Intermediate Hamiltonians for the Deutsch potential

In the continuum in three dimensions, H = −½∇² + V(r) in atomic units, with V(r) = −(1 − e^(−0.1r))/r. Bound the lowest level E with ℓ = 0 and with ℓ = 1, by splitting off a solvable Coulomb Hamiltonian H₀ and projecting the rest on N functions. Errors, in brackets, are relative to the binding energy.

Bounds are rounded outwards (lower ones down, upper ones up), and the Sturmians' κ and Z in the safe direction. Errors come from the printed numbers.

Write H = H₀ + W with W > 0. By Cauchy–Schwarz, W ≥ Σ|i⟩(B⁻¹)ᵢⱼ⟨j| for any N functions, where Bᵢⱼ = ⟨i|1/W|j⟩. Bazley takes H₀'s lowest eigenstates, so the levels are bounded below by those of an N×N matrix, but capped at the first level of H₀ that is left out. Ritz's upper bound uses ⟨i|W|j⟩ in place of B⁻¹. Integrals and eigenvalues are enclosed in interval arithmetic, and errors are measured from the middle of a validated node count's interval. The tables give that matrix's lowest eigenvalue, the cap, and the resulting bounds.

For ℓ = 0, −0.0556492391 < E < −0.0556492389, and the next level is between −0.034133 and −0.034132. The base potential −1.05/r leaves W = 0.05/r + e^(−0.1r)/r. H₀'s levels begin −0.55125, −441/3200 and −49/800, and its first two reduced radial functions are r e^(−21r/20) and (1 − 21r/40)r e^(−21r/40). In the first, ⟨1/W⟩ ≈ 1.63607, whose inverse 0.611221 replaces ⟨W⟩ = 24423/24200 ≈ 1.00921. For N = 2, with normalized functions, B ≈ [[1.636069, −0.8124320], [−0.8124320, 10.35628]] and B⁻¹ ≈ [[0.635997, 0.0498928], [0.0498928, 0.100474]].
N | matrix's lowest | cap | lower | Ritz | lower, next level
1 | 0.0600 | −441/3200 | −0.1379 (148%) | 0.458 (923%) | −0.138 (304%)
2 | −0.055134 | −49/800 | −0.0613 (10%) | −0.0433 (22%) | −0.0613 (80%)
3 | −0.056313 | −441/12800 | −0.05632 (1.2%) | −0.05530 (0.63%) | −0.03495 (2.4%)
4 | −0.056312 | −0.02205 | −0.05632 (1.2%) | −0.05530 (0.63%) | −0.03476 (1.8%)
6 | −0.056306 | −9/800 | −0.05631 (1.2%) | −0.05531 (0.61%) | −0.03468 (1.6%)
The cap sets the lower bound on E at N = 1 and 2.

The deeper base −2.3/r, tuned for N = 6, has the levels −2.645, −0.66125 and −529/1800. In its lowest state, ⟨1/W⟩ ≈ 0.294187, whose inverse 3.39920 replaces ⟨W⟩ = 1147171/220900 ≈ 5.19317. For N = 2, with normalized functions, B ≈ [[0.2941865, −0.1160710], [−0.1160710, 1.279529]] and B⁻¹ ≈ [[3.52538, 0.319801], [0.319801, 0.810548]].
N | matrix's lowest | cap | lower | Ritz | lower, next level
1 | 0.7542 | −0.66125 | −0.662 (1090%) | 2.55 (4680%) | −0.662 (1840%)
2 | 0.02915 | −529/1800 | −0.294 (428%) | 0.077 (238%) | −0.294 (761%)
3 | −0.04520 | −529/3200 | −0.166 (198%) | −0.0382 (31%) | −0.166 (386%)
4 | −0.055281 | −0.1058 | −0.1058 (90%) | −0.0542 (2.6%) | −0.1058 (210%)
6 | −0.055876 | −529/9800 | −0.05588 (0.41%) | −0.05550 (0.27%) | −0.0540 (58%)
The cap sets the lower bound on E at N = 1, 2, 3 and 4.

Bound Coulomb states are not complete, but the Sturmians Sₙ, which are r e^(−κr) times Laguerre polynomials orthonormal in the weight 1/r, are. With a base −Z/r, they make H₀ + ½κ² diagonal, with entries κ(n + 1) − Z for n = 0, 1, …. Projecting W on Sₙ/r then proves E ≥ −½κ² if that diagonal plus B⁻¹ is positive, and no omitted entry is negative. Any Z ≥ 1 keeps W positive, and Z is taken about as large as the omitted entries allow. The Ritz column uses its own κ, at which −½κ² is its result. For N = 1, κ = 0.525 and Z = 1.05 give the entries −0.525 and 0, and B⁻¹ ≈ 0.869638 lifts the first to 0.34. For N = 2, κ = 0.35 and Z = 1.05 give the entries −0.7, −0.35 and 0. Then B ≈ [[1.270153, −0.2724231], [−0.2724231, 1.732001]], and the sum [[0.114794, 0.128157], [0.128157, 0.247524]] has determinant 0.012.
N | κ | Z | lower | Sturmian Ritz | time
1 | 0.525 | 1.05 | −0.1379 (148%) | −0.0392 (30%) | 40 ms
2 | 0.35 | 1.05 | −0.0613 (10%) | −0.0536 (3.7%) | 0.1 s
3 | 0.3336162 | 1.33 | −0.05564989 (0.0012%) | −0.055594 (0.099%) | 0.3 s
4 | 0.33361429 | 1.66 | −0.0556492473 (0.000015%) | −0.05564878 (0.00082%) | 0.3 s
From below, three Sturmians beat the best result with six bound states.

For ℓ = 1, −0.040940369 < E < −0.040940368, and the next level is between −0.026428 and −0.026427. With the base −1.05/r, H₀'s levels begin −441/3200, −49/800 and −441/12800, and its first two reduced radial functions are r²e^(−21r/40) and (1 − 7r/40)r²e^(−7r/20). In the first, ⟨1/W⟩ ≈ 7.91540, whose inverse 0.126336 replaces ⟨W⟩ = 87558681/447745600 ≈ 0.195555. For N = 2, with normalized functions, B ≈ [[7.91540, −5.25946], [−5.25946, 41.0687]] and B⁻¹ ≈ [[0.138086, 0.0176840], [0.0176840, 0.0266141]].
N | matrix's lowest | cap | lower | Ritz | lower, next level
1 | −0.01148 | −49/800 | −0.0613 (50%) | 0.0578 (241%) | −0.0613 (132%)
2 | −0.04203 | −441/12800 | −0.0421 (2.8%) | −0.0388 (5.2%) | −0.0345 (31%)
3 | −0.041277 | −0.02205 | −0.04128 (0.83%) | −0.04080 (0.34%) | −0.0280 (6.0%)
4 | −0.041146 | −49/3200 | −0.04115 (0.51%) | −0.040879 (0.15%) | −0.02716 (2.8%)
6 | −0.041073 | −441/51200 | −0.04108 (0.34%) | −0.040907 (0.082%) | −0.02682 (1.5%)
The cap sets the lower bound on E at N = 1.

The deeper base −2.2/r, tuned for N = 6, has the levels −0.605, −121/450 and −0.15125. In its lowest state, ⟨1/W⟩ ≈ 1.158131, whose inverse 0.863460 replaces ⟨W⟩ = 15676793/13992050 ≈ 1.12041. For N = 2, with normalized functions, B ≈ [[1.158131, −0.4688528], [−0.4688528, 3.296104]] and B⁻¹ ≈ [[0.916221, 0.130327], [0.130327, 0.321927]].
N | matrix's lowest | cap | lower | Ritz | lower, next level
1 | 0.2585 | −121/450 | −0.269 (557%) | 0.516 (1360%) | −0.269 (918%)
2 | −0.00131 | −0.15125 | −0.152 (271%) | 0.0182 (144%) | −0.152 (475%)
3 | −0.03631 | −0.0968 | −0.0968 (136%) | −0.0334 (18%) | −0.0968 (266%)
4 | −0.040789 | −121/1800 | −0.0673 (64%) | −0.04060 (0.83%) | −0.0673 (155%)
6 | −0.040941285 | −121/3200 | −0.04094129 (0.0023%) | −0.04093939 (0.0024%) | −0.0379 (43%)
The cap sets the lower bound on E at N = 1, 2, 3 and 4.

With Sturmians, the entries are κ(n + 2) − Z. For N = 1, κ = 0.35 and Z = 1.05 give the entries −0.35 and 0, and B⁻¹ ≈ 0.594903 lifts the first to 0.24. For N = 2, κ = 0.286185 and Z = 1.14 give the entries −0.56763, −0.281445 and 0.00474. Then B ≈ [[1.608906, −0.4621033], [−0.4621033, 2.155507]], and the sum [[0.09469224, 0.1419904], [0.1419904, 0.2129233]] has determinant 9.1×10⁻⁷.
N | κ | Z | lower | Sturmian Ritz | time
1 | 0.35 | 1.05 | −0.0613 (50%) | −0.0325 (21%) | 60 ms
2 | 0.286185 | 1.14 | −0.040951 (0.026%) | −0.04018 (1.9%) | 0.1 s
3 | 0.2861493 | 1.43 | −0.04094072 (0.00086%) | −0.0409381 (0.0055%) | 0.2 s
From below, three Sturmians beat the best result with six bound states.